Casimir bounds for a Heisenberg magnet on a graph of seven sites and ten bonds

Site i has spin sᵢ and spin vector Sᵢ (ħ = 1). Enclose the lowest eigenvalue E₀ of
  (a) H = S₁·S₂ + S₁·S₃ + S₁·S₄ + S₂·S₅ + 4S₃·S₄ + S₃·S₆ + S₄·S₇ + S₅·S₆ + S₅·S₇ + 4S₆·S₇, with all spins 1/2
  (b) H = S₁·S₂ + 2S₁·S₃ + 2S₁·S₄ + 2S₂·S₅ + S₃·S₄ + S₃·S₆ + S₄·S₇ + 2S₅·S₆ + 2S₅·S₇ + S₆·S₇, with all spins 1/2

Bounds are rounded outwards (lower ones down, upper ones up). Percentages come from the rounded numbers as printed.

(a) Giving each term its own lowest eigenvalue, E₀ ≥ −12. Larger blocks can do better, and the addition of angular momenta solves some of them.

If the spins of two groups of sites add up to p ≥ q, the scalar product of their spin vectors is at least −q(p + 1). Allowing stars (a site with some of its neighbours), write H as the sum of the left sides in
  2S₃·S₄ ≥ −2·(1/2)·(3/2) = −3/2
  2S₆·S₇ ≥ −3/2
  S₂·(S₁ + S₅) ≥ −(1/2)·2 = −1
  S₃·(S₁ + S₄) ≥ −1
  S₄·(S₁ + S₃ + S₇) ≥ −(1/2)·(5/2) = −5/4
  S₆·(S₃ + S₅ + S₇) ≥ −5/4
  S₇·(S₅ + S₆) ≥ −1
The shared terms add up: 2 + 1 + 1 = 4 for S₃·S₄, S₆·S₇. So E₀ ≥ −17/2 = −8.5.

Over all pairs of a group with total spin S, Σ Sᵢ·Sⱼ = [S(S+1) − Σ sᵢ(sᵢ+1)]/2. Allowing fully connected groups, write H as the sum of the left sides in
  3S₃·S₄ ≥ −3·(1/2)·(3/2) = −9/4
  S₆·S₇ ≥ −(1/2)·(3/2) = −3/4
  S₂·(S₁ + S₅) ≥ −1
  S₆·(S₃ + S₇) ≥ −1
  S₇·(S₄ + S₆) ≥ −1
  S₁·S₃ + S₁·S₄ + S₃·S₄ ≥ (3/4 − 3·(3/4))/2 = −3/4
  S₅·S₆ + S₅·S₇ + S₆·S₇ ≥ −3/4
Here 3 + 1 = 4 for S₃·S₄; 1 + 1 + 1 + 1 = 4 for S₆·S₇. So E₀ ≥ −15/2 = −7.5. Allowing bipartite blocks (two groups with every bond between them) gains nothing.

For an upper bound, take the state with
  S₂ and S₁ + S₅ (spin 1) coupled to spin 1/2 up, with scalar product −1 and ⟨S₁ᶻ⟩ = ⟨S₅ᶻ⟩ = 1/3, ⟨S₂ᶻ⟩ = −1/6
  the singlets S₃·S₄ = S₆·S₇ = −3/4
In a group of sites at its largest spin p, Sᵢ acts as sᵢ/p times the group's spin, and an inner bond gives sᵢsⱼ. The moments follow from a rule: if spins p and q are coupled to total spin S with Sᶻ = S, the first has the mean z component [S(S+1) + p(p+1) − q(q+1)]/(2S + 2). A bond between separate factors of the state gives ⟨Sᵢᶻ⟩⟨Sⱼᶻ⟩. This gives ⟨H⟩ = −1/2 − 1/2 + 4·(−3/4) + 4·(−3/4) = −7.

Hence −7.5 ≤ E₀ ≤ −7, a gap of 7.1% of the trial energy's depth below the spectrum's mean (at 0). Numerically (uncertified) E₀ ≈ −7.1067, so the lower bound has 79% of the slack.

(b) Term by term, E₀ ≥ −45/4.

Allowing stars, write H as the sum of the left sides in
  (1/2)S₂·S₅ ≥ −(1/2)·(1/2)·(3/2) = −3/8
  (1/2)S₁·(S₃ + S₄) ≥ −(1/2)·(1/2)·2 = −1/2
  S₁·(S₂ + S₃ + S₄) ≥ −5/4
  (1/2)S₃·(S₁ + S₄ + S₆) ≥ −(1/2)·(1/2)·(5/2) = −5/8
  (1/2)S₄·(S₁ + S₃ + S₇) ≥ −5/8
  (3/2)S₅·(S₂ + S₆ + S₇) ≥ −(3/2)·(1/2)·(5/2) = −15/8
  (1/2)S₆·(S₃ + S₅ + S₇) ≥ −5/8
  (1/2)S₇·(S₄ + S₅ + S₆) ≥ −5/8
Here 1/2 + 3/2 = 2 for S₂·S₅; 1/2 + 1 + 1/2 = 2 for S₁·S₃, S₁·S₄; 1/2 + 1/2 = 1 for S₃·S₄, S₃·S₆, S₄·S₇, S₆·S₇; 3/2 + 1/2 = 2 for S₅·S₆, S₅·S₇. So E₀ ≥ −13/2 = −6.5.

Allowing fully connected groups, write H as the sum of the left sides in
  S₂·(S₁ + S₅) ≥ −1
  S₃·(S₁ + S₆) ≥ −1
  S₄·(S₁ + S₇) ≥ −1
  S₅·(S₂ + S₆ + S₇) ≥ −5/4
  S₁·S₃ + S₁·S₄ + S₃·S₄ ≥ −3/4
  S₅·S₆ + S₅·S₇ + S₆·S₇ ≥ −3/4
Here 1 + 1 = 2 for S₂·S₅, S₁·S₃, S₁·S₄, S₅·S₆, S₅·S₇. So E₀ ≥ −23/4 = −5.75. Allowing bipartite blocks gains nothing.

For an upper bound, take −2a + 3b + 3c − 2d, where a = (1,3)(2,5)(4,7), b = (1,3)(4,7)(5,6), c = (1,4)(3,6)(5,7), d = (1,4)(2,5)(3,6) are products of singlets (↑↓ − ↓↑)/√2, with the free spin up. Between two of them, Sᵢ·Sⱼ is −3/4 or 3/4 times the overlap if their bonds link i to j in an odd or even number of steps, and otherwise 0. So
  ⟨a|H|a⟩ = (3/4)(−2 − 2 − 1) = −15/4
  ⟨a|b⟩ = −1/2, ⟨a|H|b⟩ = (−3/8)(−2 − 2 − 1 − 2) = 21/8
  ⟨a|c⟩ = −1/8, ⟨a|H|c⟩ = (−3/32)(1 − 2 − 2 − 2 + 1 − 1 − 1 − 2 − 2 + 1) = 27/32
  ⟨a|d⟩ = 1/4, ⟨a|H|d⟩ = (3/16)(−2 − 2 − 2 + 1 − 1 − 1 + 1) = −9/8
  ⟨b|H|b⟩ = (3/4)(−2 − 1 − 2) = −15/4
  ⟨b|c⟩ = 1/4, ⟨b|H|c⟩ = (3/16)(−2 − 2 + 1 − 1 − 1 − 2 − 2 + 1) = −3/2
  ⟨b|d⟩ = −1/8, ⟨b|H|d⟩ = (−3/32)(1 − 2 − 2 − 2 + 1 − 1 − 1 − 2 − 2 + 1) = 27/32
  ⟨c|H|c⟩ = (3/4)(−2 − 1 − 2) = −15/4
  ⟨c|d⟩ = −1/2, ⟨c|H|d⟩ = (−3/8)(−2 − 2 − 1 − 2) = 21/8
  ⟨d|H|d⟩ = (3/4)(−2 − 2 − 1) = −15/4
and ⟨H⟩ = [4·(−15/4) − 12·(21/8) − 12·(27/32) + 8·(−9/8) + 9·(−15/4) + 18·(−3/2) − 12·(27/32) + 9·(−15/4) − 12·(21/8) + 4·(−15/4)]/[4 − 12·(−1/2) − 12·(−1/8) + 8·(1/4) + 9 + 18·(1/4) − 12·(−1/8) + 9 − 12·(−1/2) + 4] = −867/190 ≤ −4.5631.

Hence −5.75 ≤ E₀ ≤ −4.5631, a gap of 26% of the trial energy's depth below the spectrum's mean (at 0). Numerically E₀ ≈ −4.6651, so the lower bound has 91% of the slack.